Lower bounds from smaller clusters, for charges (+2, +1, −1, −1) of masses (∞, 10, 2, 1) in a plane

Four point charges move in a continuous plane, with H = Σ pᵢ²/2mᵢ + Σᵢ<ⱼ qᵢqⱼ/rᵢⱼ and ħ = 1. Particles 1 to 4 have charges +2, +1, −1, −1 and masses ∞, 10, 2, 1. E is the bottom of the spectrum. Labels such as 13 name groups of particles. Bound E by splitting H.

Bounds are rounded outwards (lower ones down, upper ones up). Gaps, and percentages of them, come from the printed numbers.

If H is split into pieces, E is at least the sum of their ground energies. An attraction −g/r with kinetic energy νk²/2, where the momentum k is conjugate to the separation, has the ground energy −2g²/ν. An isolated pair has ν = 1/mᵢ + 1/mⱼ:
attracting pairs | g | ν | energy alone
13 | 2 | 0.5 | −16
14 | 2 | 1 | −8
23 | 1 | 0.6 | −10/3
24 | 1 | 1.1 | −20/11

Drop the repulsions (12, 34) and divide each particle's kinetic energy equally among its attractions. Rounded down, the pairs get ν₁₃ = 0.25; ν₁₄ = 0.5; ν₂₃ = 0.3; ν₂₄ = 0.55, so E ≥ −2[4/0.25 + 4/0.5 + 1/0.3 + 1/0.55] ≥ −58.304. Better, particle 2 gives all to 23; 3 gives 0.8 to 13 and 0.2 to 23; 4 gives 0.67 to 14 and 0.33 to 24. Then ν₁₃ = 0.4; ν₁₄ = 0.67; ν₂₃ = 0.2; ν₂₄ = 0.33, and E ≥ −2[4/0.4 + 4/0.67 + 1/0.2 + 1/0.33] ≥ −48.001.

Any combination Σcₙpₙ with cⱼ − cᵢ = 1 (and c₁ = 0) is conjugate to the separation of i and j. A semidefinite program picks
k₁₃ = 0.15p₂ + p₃ + 0.04p₄, ν₁₃ = 0.426
k₁₄ = 0.07p₂ + 0.01p₃ + p₄, ν₁₄ = 0.742
k₂₃ = −0.49p₂ + 0.51p₃ − 0.1p₄, ν₂₃ = 0.275
k₂₄ = −0.21p₂ − 0.03p₃ + 0.79p₄, ν₂₄ = 0.404
To three decimals, Σνk² is 0.097p₂² + 0.498p₃² + 0.998p₄² − 0.004p₂·p₃ + 0.002p₂·p₄ + 0.002p₃·p₄, and twice the kinetic energy is 0.1p₂² + 0.5p₃² + p₄². Unrounded, the latter minus the former is positive semidefinite. So E ≥ −2[4/0.426 + 4/0.742 + 1/0.275 + 1/0.404] ≥ −41.785.

A triple can also keep part of a repulsion. Each takes a positive part of the kinetic form, which fixes its three ν (rounded here, with their shares of the isolated values; the rest of each is spent in triples that lack that pair). Its energy is at least inf (hφ)/φ for its Hamiltonian h and any φ > 0 (Barta). Here log φ is a polynomial of 255 terms in compactified distances, and Bernstein expansions verify the infimum. With optimized shares:
134: potential −0.78/r₁₃ − 1.1/r₁₄ + 1/r₃₄, with ν₁₃ = 0.1822 (36%), ν₁₄ = 0.3862 (39%), ν₃₄ = 0.4928 (33%). Its pair 13 alone would have −6.678, and the triple is above −7.1645.
123: potential −1.22/r₁₃ − 1/r₂₃ + 1.14/r₁₂, with ν₁₃ = 0.3176 (64%), ν₂₃ = 0.4278 (71%), ν₁₂ = 0.0384 (38%). Its pair 13 alone would have −9.373, and the triple is above −9.4531.
124: potential −0.9/r₁₄ − 1/r₂₄ + 0.86/r₁₂, with ν₁₄ = 0.6097 (61%), ν₂₄ = 0.8275 (75%), ν₁₂ = 0.0424 (42%). Its pair 14 alone would have −2.657, and the triple is above −3.8307, by a smaller φ of 71 terms.
No attraction goes to 234. So E ≥ −7.1645 − 9.4531 − 3.8307 ≥ −20.449.

From above, 200 correlated Gaussians give E ≤ −19.171, in ball arithmetic. Relative to that energy:
pieces | E ≥ | gap | seconds
pairs, equal shares | −58.304 | 204% | –
pairs, tuned shares | −48.001 | 150% | –
pairs, mixed momenta | −41.785 | 118% | 0.04
triples | −20.449 | 6.7% | 180
Thus −20.449 ≤ E ≤ −19.171, from the row for triples. Triples close 94% of the gap that pairs leave.

The rest is uncertified. The triples' own trial energies add up to −19.997, so up to about 35% of their gap comes from bounding them, and the rest from the splitting. With the repulsions dropped, the best triples would give about −39.4. In the Gaussian state the repulsion is 4.14 (12) and 4.09 (34), or 36% of the pairs' gap of 22.614. Each triple's mean in that state exceeds its bound. The last column is the loss, relative to |E|, of the best splitting without that triple and its copies.
triple | mean | excess, over all copies | loss without it
134 | −6.7011 | 0.4634 | 23%
123 | −9.1800 | 0.2731 | 41%
124 | −3.2902 | 0.5405 | 19%

The relaxations' optimal ⟨1/r⟩, beside the Gaussian state's:
pairs | coupling | pairs' optimum | triples' optimum | Gaussians
12 | +2 | dropped | 2.4 | 2.07
13 | −2 | 18.8 | 15 | 15.2
14 | −2 | 10.8 | 5.5 | 5.31
23 | −1 | 14.5 | 3.5 | 2.37
24 | −1 | 9.90 | 4.1 | 3.08
34 | +1 | dropped | 3.4 | 4.09